Four electrons on a ring with a well

Four electrons (ħ = m = 1) move in the continuum on a ring of circumference 12, with −6 ≤ x ≤ 6, in the potential v(x) = −0.2χ[−0.5, 0.5], where χ is 1 on its interval and 0 elsewhere. They have the softened Coulomb repulsion w(r) = 0.5/√(r² + 0.0625) along the chord r = (12/π)|sin(πΔx/12)|. E is the lowest singlet without flux. What does a flux Φ of half a quantum do?

Bounds, including those on w and one-electron levels, are rounded outwards (lower ones down, upper ones up). Gaps come from the printed numbers.

The lowest one-electron levels are:
Φ | orbital | free wavenumber | energy to first order in v | certified at least
0 | 1 | 0 | 0 − 0.017 | −0.024
0 | 2, 3 | ±(1/6)π | 0.137 − 0.017 ± 0.016 | 0.105, 0.136
0 | 4, 5 | ±(1/3)π | 0.548 − 0.017 ± 0.014 | 0.519, 0.545
½ | 1, 2 | ±(1/12)π | 0.034 − 0.017 ± 0.016 | −0.006, 0.034
½ | 3, 4 | ±(1/4)π | 0.308 − 0.017 ± 0.015 | 0.278, 0.306
Dropping w gives E ≥ −2 × 0.024 + 2 × 0.105 = 0.162, and w ≥ w(12/π) ≥ 0.130 for each of six pairs raises that to 0.942.

A preliminary trial state gives E ≤ 1.69. Bazley's inequality w ≥ P[P(w + c)⁻¹P]⁻¹P − c holds for any projection P and shift c > 0. If P keeps the orbital products with energy under the cutoff 1.69 + 6c, all others stay at or above 1.69, and a finite matrix gives the bound. Projected singly, the pairs in the orbitals (1,1,2,2), even or odd under exchange, would trade means for harmonic means:
pair | number | ⟨w⟩ | 1/⟨1/(w + 0.02)⟩ − 0.02
(1,1) even | 1 | 0.376 | 0.221
(1,2) odd | 3 | 0.333 − 0.170 ≈ 0.163 | 0.153
(1,2) even | 1 | 0.333 + 0.170 ≈ 0.503 | 0.286
(2,2) even | 1 | 0.418 | 0.223
First order is about 0.162 + 0.376 + 3 × 0.163 + 0.503 + 0.418 ≈ 1.948. The cutoff 1.81 keeps 71 singlets and gives 1.593. The best trial state's main configurations in the first eight orbitals have these uncertified weights.
orbitals | energy | in that matrix's lowest state | in the best trial state
(1,1,2,2) | −2 × 0.024 + 2 × 0.105 = 0.162 | 0.7623 | 0.5995
(2,2,3,3) | 2 × 0.105 + 2 × 0.136 = 0.482 | 0.1120 | 0.1727
(1,2,3,5) | −0.024 + 0.105 + 0.136 + 0.545 = 0.762 | 0.0319 | 0.0447
(1,2,2,4) | −0.024 + 2 × 0.105 + 0.519 = 0.705 | 0.0207 | 0.0377
(1,2,3,3) | −0.024 + 0.105 + 2 × 0.136 = 0.353 | 0.0240 | 0.0333
(1,1,4,4) | −2 × 0.024 + 2 × 0.519 = 0.990 | 0.0120 | 0.0247
(1,1,5,5) | −2 × 0.024 + 2 × 0.545 = 1.042 | 0.0094 | 0.0199
all others | – | 0.0277 | 0.0675

Rayleigh–Ritz gives upper bounds, and gaps are relative to w's effect, 1.51.
c | cutoff | states | lower | upper | gap | time
0.02 | 1.81 | 71 | 1.59 | 1.70 | 7.3% | 70 ms
0.2 | 2.89 | 187 | 1.635 | 1.680 | 3.0% | 0.12 s
0.5 | 4.69 | 484 | 1.654 | 1.674 | 1.3% | 0.33 s
1 | 7.69 | 1292 | 1.6636 | 1.6723 | 0.58% | 1.6 s
At the fixed cutoff 4.69, c = 0.025 gives 1.641, c = 0.25 gives 1.649, c = 0.5 gives 1.654 and c = 0.55 gives only the omitted states' 4.69 − 6 × 0.55 = 1.39. Altogether 1.6636 ≤ E ≤ 1.6723.

The same method encloses the other states.
state | bound without w | main orbitals and weight | lower | upper | minus E
lowest triplet at Φ = 0 | 0.193 | (1,1,2,3), 83% | 1.604 | 1.617 | [−0.0683, −0.0466]
lowest quintet at Φ = 0 | 0.736 | (1,2,3,4), 99% | 1.90188 | 1.90250 | [0.22958, 0.23890]
lowest singlet at Φ = ½ | 0.056 | (1,1,2,2), 82% | 1.5412 | 1.5511 | [−0.1311, −0.1125]
lowest triplet at Φ = ½ | 0.300 | (1,1,2,3), 59% | 1.701 | 1.713 | [0.0287, 0.0494]
lowest quintet at Φ = ½ | 0.612 | (1,2,3,4), 99% | 1.78074 | 1.78134 | [0.10844, 0.11774]
The flux lowers the ground state by between 0.0529 and 0.0758. The ground state is a triplet at Φ = 0 and a singlet at Φ = ½.

Other repulsions give:
w | ground state at Φ = 0 | at Φ = ½ | shift
0.05/√(r² + 0.0625) | singlet [0.3373, 0.3388] | singlet [0.2245, 0.2259] | [−0.1143, −0.1114]
0.125/√(r² + 0.0625) | triplet [0.5753, 0.5794] | singlet [0.4636, 0.4685] | [−0.1158, −0.1068]
0.25/√(r² + 0.0625) | triplet [0.928, 0.943] | singlet [0.839, 0.851] | [−0.104, −0.077]
0.75/√(r² + 0.0625) | triplet [2.223, 2.250] | singlet [2.180, 2.202] | [−0.070, −0.021]